The scattering parameter of the finite-range potential (1 − 2r²)² in four dimensions, ℓ = 0, bounded by its Born series

In the continuum in four dimensions, H = −∇² + g v(r) (ħ = 1, mass ½), with v(r) = (1 − 2r²)² for r < 1 and v = 0 beyond. At zero energy and ℓ = 0 the radial function R approaches 1 − a/r². How tightly do N Born terms confine a at g = −12 and g = 60, and what changes with ℓ = 1?

Bounds are rounded outwards (lower ones down, upper ones up), as is the limit on the eigenvalues x, but coefficients in formulas go to the nearest. Percentages, except shares of μ, come from the printed numbers.

Expand R = Σ(−g)ⁿfₙ from the free solution f₀ = 1. Later orders are bounded and solve −fₙ₊₁″ − 3fₙ₊₁′/r = v fₙ with fₙ₊₁′(1) = −2fₙ₊₁(1). Then a = m₀g − m₁g² + m₂g³ − …, with mₙ = fₙ₊₁(1).

v f₀ = 1 − 4r² + 4r⁴
f₁ = 1/12 − r²/8 + r⁴/6 − r⁶/12
m₀ = 1/24 ≈ 0.04166667
v f₁ = 1/12 − 11r²/24 + r⁴ − 5r⁶/4 + r⁸ − r¹⁰/3
f₂ = 7/1440 − r²/96 + 11r⁴/576 − r⁶/48 + r⁸/64 − r¹⁰/120 + r¹²/504
m₁ = 1/504 ≈ 0.001984127
v f₂ = 7/1440 − 43r²/1440 + 77r⁴/960 − 5r⁶/36 + 101r⁸/576 − 37r¹⁰/240 + 493r¹²/5040 − 13r¹⁴/315 + r¹⁶/126
f₃ = 1291/5080320 − 7r²/11520 + 43r⁴/34560 − 77r⁶/46080 + r⁸/576 − 101r¹⁰/69120 + 37r¹²/40320 − 493r¹⁴/1128960 + 13r¹⁶/90720 − r¹⁸/45360
m₂ = 281/2903040 ≈ 0.00009679508
m₃ = 11857/2490808320, m₄ ≈ 2.347648×10⁻⁷, m₅ ≈ 1.158927×10⁻⁸, m₆ ≈ 5.723048×10⁻¹⁰

These are moments of a positive measure μ on the eigenvalues x of the Birman–Schwinger kernel K = √v (−∇²)⁻¹ √v, and a = ∫ g dμ/(1 + gx). Here Tr K = 1/12 ≈ 0.083333 and Tr K² = 1/360 ≈ 0.0027778, which exceeds each x², so 0 < x < 1/18.9. For g > −18.9, Jensen's inequality for dμ shows that (g/24)/(1 + g/21) is below a for repulsion and above it for attraction. For x dμ it gives a ≤ g/24 − (g²/504)/(1 + 281g/5760). For (1 − 18.9x)dμ, whose mean is (m₁ − 18.9m₂)/(m₀ − 18.9m₁) = 499/13440, it gives a ≥ (80g/5727)/(1 + 499g/13440) + (423g/15272)/(1 + 10g/189). With m₀m₂ − m₁² = 47/487710720, m₀m₃ − m₁m₂ = 2633/418455797760 and m₁m₃ − m₂² ≈ 7.5756×10⁻¹¹, the two-point Gauss rule sharpens the first formula to (g/24 + 1663g²/2258256)/(1 + 2633g/40326 + 0.000786102g²). Decimals are shown rounded, while these formulas, the Born sums and the bounds use unrounded ones. The tables use such rules for N moments, fixing nodes at the ends of the range as needed (Radau, Lobatto), and gaps are relative to a as found by direct integration.

At g = −12 the sector has no bound state, since 12 < 18.9:
N | Born sum | lower | upper | gap
1 | −0.5000 | −1.37 | −0.50 | 73%
2 | −0.7857 | −1.283 | −1.166 | 9.8%
3 | −0.9530 | −1.213 | −1.1891 | 2.0%
4 | −1.052 | −1.2003 | −1.19495 | 0.45%
5 | −1.110 | −1.19522 | −1.1950499 | 0.014%
6 | −1.145 | −1.1950585 | −1.195053151 | 0.00045%
Direct integration (uncertified) gives −1.195053214, so the four-term sum misses by 12% and the Gauss rule by 0.0086%.

At g = 60 the series diverges, its radius being below m₀/m₁ ≈ 21.00:
N | Born sum | lower | upper | gap
1 | 2.500 | 0.598 | 2.50 | 286%
2 | −4.643 | 0.648 | 0.789 | 21%
3 | 16.26 | 0.6577 | 0.682 | 3.7%
4 | −45.43 | 0.66486 | 0.6729 | 1.2%
5 | 137.1 | 0.66499 | 0.665391 | 0.060%
6 | −403.6 | 0.6653211 | 0.665372 | 0.0077%
7 | 1199 | 0.6653223 | 0.66532608 | 0.00057%
Direct integration (uncertified) gives 0.66532547, so the upper bound has 94% of the slack at N = 4. The hard sphere's a ≤ 1 beats the upper bound up to N = 1.

With ℓ = 1, R approaches r − a/r³, R/r = Σ(−g)ⁿfₙ, f₀ = 1 and −fₙ₊₁″ − 5fₙ₊₁′/r = v fₙ with fₙ₊₁′(1) = −4fₙ₊₁(1):
v f₀ = 1 − 4r² + 4r⁴
f₁ = 1/24 − r²/12 + r⁴/8 − r⁶/15
m₀ = 1/60 ≈ 0.01666667
v f₁ = 1/24 − r²/4 + 5r⁴/8 − 9r⁶/10 + 23r⁸/30 − 4r¹⁰/15
f₂ = 1/900 − r²/288 + r⁴/128 − r⁶/96 + 3r⁸/320 − 23r¹⁰/4200 + r¹²/720
m₁ = 13/40320 ≈ 0.0003224206
v f₂ = 1/900 − 19r²/2400 + 251r⁴/9600 − r⁶/18 + 79r⁸/960 − 237r¹⁰/2800 + 383r¹²/6300 − 173r¹⁴/6300 + r¹⁶/180
f₃ = 2539/101606400 − r²/10800 + 19r⁴/76800 − 251r⁶/576000 + r⁸/1728 − 79r¹⁰/134400 + 79r¹²/179200 − 383r¹⁴/1587600 + 173r¹⁶/2016000 − r¹⁸/71280
m₂ = 721/114048000 ≈ 6.321900×10⁻⁶
m₃ ≈ 1.244315×10⁻⁷
Now Tr K = 1/24 ≈ 0.041667 and Tr K² = 7/14400 ≈ 0.00048611, so 0 < x < 1/45. For g > −45, (9251g/895440)/(1 + 673g/38280) + (1891g/298480)/(1 + g/45) ≤ a ≤ g/60 − (13g²/40320)/(1 + 5047g/257400). At g = −12 that is −0.260795 ≤ a ≤ −0.260714, around the integrated −0.26073270, a gap of 0.031% instead of 2.0%. The Gauss rule (g/60 + 0.0000977828g²)/(1 + 14875g/589992 + 0.000108422g²) gives a ≤ −0.26073209. Numerically, the largest x is 1/50.67 instead of 1/20.25, and its share of μ 97% instead of 95%.